Self-gravitating matter in 2D: 9 fermions (5 up, 4 down)

In the 2D continuum, with ħ = G = m = 1, 9 fermions (5 up, 4 down) have H = Σ pᵢ²/2 − Σ 1/rᵢⱼ, with 36 pairs. Bound the lowest energy E at zero total momentum.

Final and intermediate bounds are rounded outwards (lower ones down, upper ones up). Gaps come from the printed bounds.

1. Pairs. Since Σ pᵢ² = Σ (pᵢ − pⱼ)²/9, H is 2/9 of a sum over pairs of −∇² − 9/(2r), whose lowest even and odd levels are −81/4 and −9/4. Ignoring the Pauli principle, E ≥ −8·(81/4) = −162.
The swaps of internal states sum to at least the total content (column − row) of the Young diagram with rows 5, 4, which is 10 + 2 = 12. So on average at least 24 pairs are odd in space, and E ≥ −(2/9)(12·(81/4) + 24·(9/4)) = −66.

2. Each particle as a nucleus. Following Lévy-Leblond, H = Σᵢ Σⱼ (pⱼ²/16 − 1/(2rᵢⱼ)) over j ≠ i. For each i the other 8 are independent fermions with levels −1/n², where n = 1/2, 3/2, 5/2, … has 1, 3, 5, … orbitals.
For five choices of i they fill the shells as 2, 6, and Σ 1/n² = 2/(1/4) + 6/(9/4) = 32/3.
For four choices of i they fill the shells as 2, 5, 1, and Σ 1/n² = 2/(1/4) + 5/(9/4) + 1/(25/4) = 2336/225.
So E ≥ −(5·(32/3) + 4·(2336/225)) = −21344/225 ≥ −94.87.

3. A determinant. Fill the unit oscillator's orbitals, labelled by right and left circular quanta: (0,0) (1,0) (0,1) (2,0) (1,1) for spin up; (0,0) (1,0) (0,1) (1,1) for spin down. The pair distribution follows from the form factors ⟨a|e^(ik·r)|b⟩, quoted without e^(−x/2), where x = k²/2. Each mode contributes the Laguerre polynomial Lₙ(y) on the diagonal, and the squared modulus (m!/n!)y^(n−m)[Lₘ^(n−m)(y)]² between m < n quanta, with y = x/2. The squared form factors between different orbitals are x/2 for (0,0)(1,0), (0,0)(0,1); x²/8 for (0,0)(2,0); x²/4 for (0,0)(1,1), (1,0)(0,1); x − x²/2 + x³/16 for (1,0)(2,0); x/2 − x²/2 + x³/8 for (1,0)(1,1), (0,1)(1,1); x³/16 for (0,1)(2,0); x²/2 − x³/4 + x⁴/32 for (2,0)(1,1).
The diagonal form factors sum to 9 − 5x + 5x²/8, whose square is 81 − 90x + 145x²/4 − 25x³/4 + 25x⁴/64.
Exchange removes the sum of all squared moduli, 5 + 5x²/2 − x³/2 + 9x⁴/64 (spin up) and 4 + x² + x⁴/16 (spin down).
Halving the rest, Σ⟨e^(ik·rᵢⱼ)⟩ = (36 − 45x + 131x²/8 − 23x³/8 + 3x⁴/32)e^(−x). By Fourier transformation, xʲe^(−x) adds to ⟨rˢ⟩ the Gaussian's value times (−s/2)(1 − s/2)…(j − 1 − s/2).
In Σ⟨1/rᵢⱼ⟩ the powers of x count as 1, 1/2, 3/4, 15/8, … times √(π/2), which gives (36 − 45/2 + 393/32 − 345/64 + 315/512)·√(π/2) ≥ 26.326.
No particle can lose a quantum, so the centre of mass is in its ground state, and the relative motion has the oscillator energy 10 + 8 = 18, half of it kinetic.
The best dilation gives E ≤ −26.326²/36 ≤ −19.25. Jensen's inequality with Σ⟨rᵢⱼ²⟩ = 162 would have given only −36³/(162·36) = −8.

Result: −66 ≤ E ≤ −19.25. Relative to the trial state's total binding, 19.25, the gaps are 742% (pairs), 243% (even and odd pairs) and 393% (Lévy-Leblond). As bosons in one Gaussian, the 9 would reach −(36·√(π/2))²/16 ≤ −127.23, so the Pauli principle costs at least 61.23.

Second case. With ħ = G = m = 1, 9 fermions with 3, 2, 2 and 2 in four internal states have H = Σ pᵢ²/2 − Σ 1/rᵢⱼ, with 36 pairs.

1. Pairs. Since Σ pᵢ² = Σ (pᵢ − pⱼ)²/9, H is 2/9 of a sum over pairs of −∇² − 9/(2r), whose lowest even and odd levels are −81/4 and −9/4. Ignoring the Pauli principle, E ≥ −8·(81/4) = −162.
The swaps of internal states sum to at least the total content (column − row) of the Young diagram with rows 3, 2, 2, 2, which is 3 − 1 − 3 − 5 = −6. So on average at least 15 pairs are odd in space, and E ≥ −(2/9)(21·(81/4) + 15·(9/4)) = −102.

2. Each particle as a nucleus. Following Lévy-Leblond, H = Σᵢ Σⱼ (pⱼ²/16 − 1/(2rᵢⱼ)) over j ≠ i. For each i the other 8 are independent fermions with levels −1/n², where n = 1/2, 3/2, 5/2, … has 1, 3, 5, … orbitals.
For nine choices of i they fill the shells as 4, 4, and Σ 1/n² = 4/(1/4) + 4/(9/4) = 160/9.
So E ≥ −(9·(160/9)) = −160.

3. A determinant. Fill the unit oscillator's orbitals, labelled by right and left circular quanta: (0,0) (1,0) (0,1) for one internal state; (0,0) (1,0) for three internal states. The squared form factors between different orbitals are x/2 for (0,0)(1,0), (0,0)(0,1); x²/4 for (1,0)(0,1).
The diagonal form factors sum to 9 − 5x/2, whose square is 81 − 45x + 25x²/4.
Exchange removes the sum of all squared moduli, 3 + x² (one internal state) and 2 + x²/4 (each of three internal states).
Halving the rest, Σ⟨e^(ik·rᵢⱼ)⟩ = (36 − 45x/2 + 9x²/4)e^(−x).
In Σ⟨1/rᵢⱼ⟩ the powers of x count as 1, 1/2, 3/4 times √(π/2), which gives (36 − 45/4 + 27/16)·√(π/2) ≥ 33.134.
No particle can lose a quantum, so the centre of mass is in its ground state, and the relative motion has the oscillator energy 5 + 8 = 13, half of it kinetic.
The best dilation gives E ≤ −33.134²/26 ≤ −42.22. Jensen's inequality with Σ⟨rᵢⱼ²⟩ = 117 would have given only −36³/(117·26) ≤ −15.33.

Result: −102 ≤ E ≤ −42.22. Relative to the trial state's total binding, 42.22, the gaps are 284% (pairs), 142% (even and odd pairs) and 279% (Lévy-Leblond). As bosons in one Gaussian, the 9 would reach −(36·√(π/2))²/16 ≤ −127.23, so the Pauli principle costs at least 25.23.

Third case. With ħ = G = m = 1, 9 fermions with 2, 2, 2, 1, 1 and 1 in six internal states have H = Σ pᵢ²/2 − Σ 1/rᵢⱼ, with 36 pairs.

1. Pairs. Since Σ pᵢ² = Σ (pᵢ − pⱼ)²/9, H is 2/9 of a sum over pairs of −∇² − 9/(2r), whose lowest even and odd levels are −81/4 and −9/4. Ignoring the Pauli principle, E ≥ −8·(81/4) = −162.
The swaps of internal states sum to at least the total content (column − row) of the Young diagram with rows 2, 2, 2, 1, 1, 1, which is 1 − 1 − 3 − 3 − 4 − 5 = −15. So on average at least 21/2 pairs are odd in space, and E ≥ −(2/9)((51/2)(81/4) + (21/2)(9/4)) = −120.

2. Each particle as a nucleus. Following Lévy-Leblond, H = Σᵢ Σⱼ (pⱼ²/16 − 1/(2rᵢⱼ)) over j ≠ i. For each i the other 8 are independent fermions with levels −1/n², where n = 1/2, 3/2, 5/2, … has 1, 3, 5, … orbitals.
For six choices of i they fill the shells as 6, 2, and Σ 1/n² = 6/(1/4) + 2/(9/4) = 224/9.
For three choices of i they fill the shells as 5, 3, and Σ 1/n² = 5/(1/4) + 3/(9/4) = 64/3.
So E ≥ −(6·(224/9) + 3·(64/3)) = −640/3 ≥ −213.34.

3. A determinant. Fill the unit oscillator's orbitals, labelled by right and left circular quanta: (0,0) (1,0) for three internal states; (0,0) for three internal states. The squared form factors between different orbitals are x/2 for (0,0)(1,0).
The diagonal form factors sum to 9 − 3x/2, whose square is 81 − 27x + 9x²/4.
Exchange removes the sum of all squared moduli, 2 + x²/4 (each of three internal states) and 1 (each of three internal states).
Halving the rest, Σ⟨e^(ik·rᵢⱼ)⟩ = (36 − 27x/2 + 3x²/4)e^(−x).
In Σ⟨1/rᵢⱼ⟩ the powers of x count as 1, 1/2, 3/4 times √(π/2), which gives (36 − 27/4 + 9/16)·√(π/2) ≥ 37.364.
No particle can lose a quantum, so the centre of mass is in its ground state, and the relative motion has the oscillator energy 3 + 8 = 11, half of it kinetic.
The best dilation gives E ≤ −37.364²/22 ≤ −63.45. Jensen's inequality with Σ⟨rᵢⱼ²⟩ = 99 would have given only −36³/(99·22) ≤ −21.42.

Result: −120 ≤ E ≤ −63.45. Relative to the trial state's total binding, 63.45, the gaps are 155% (pairs), 89.1% (even and odd pairs) and 236% (Lévy-Leblond). As bosons in one Gaussian, the 9 would reach −(36·√(π/2))²/16 ≤ −127.23, so the Pauli principle costs at least 7.23.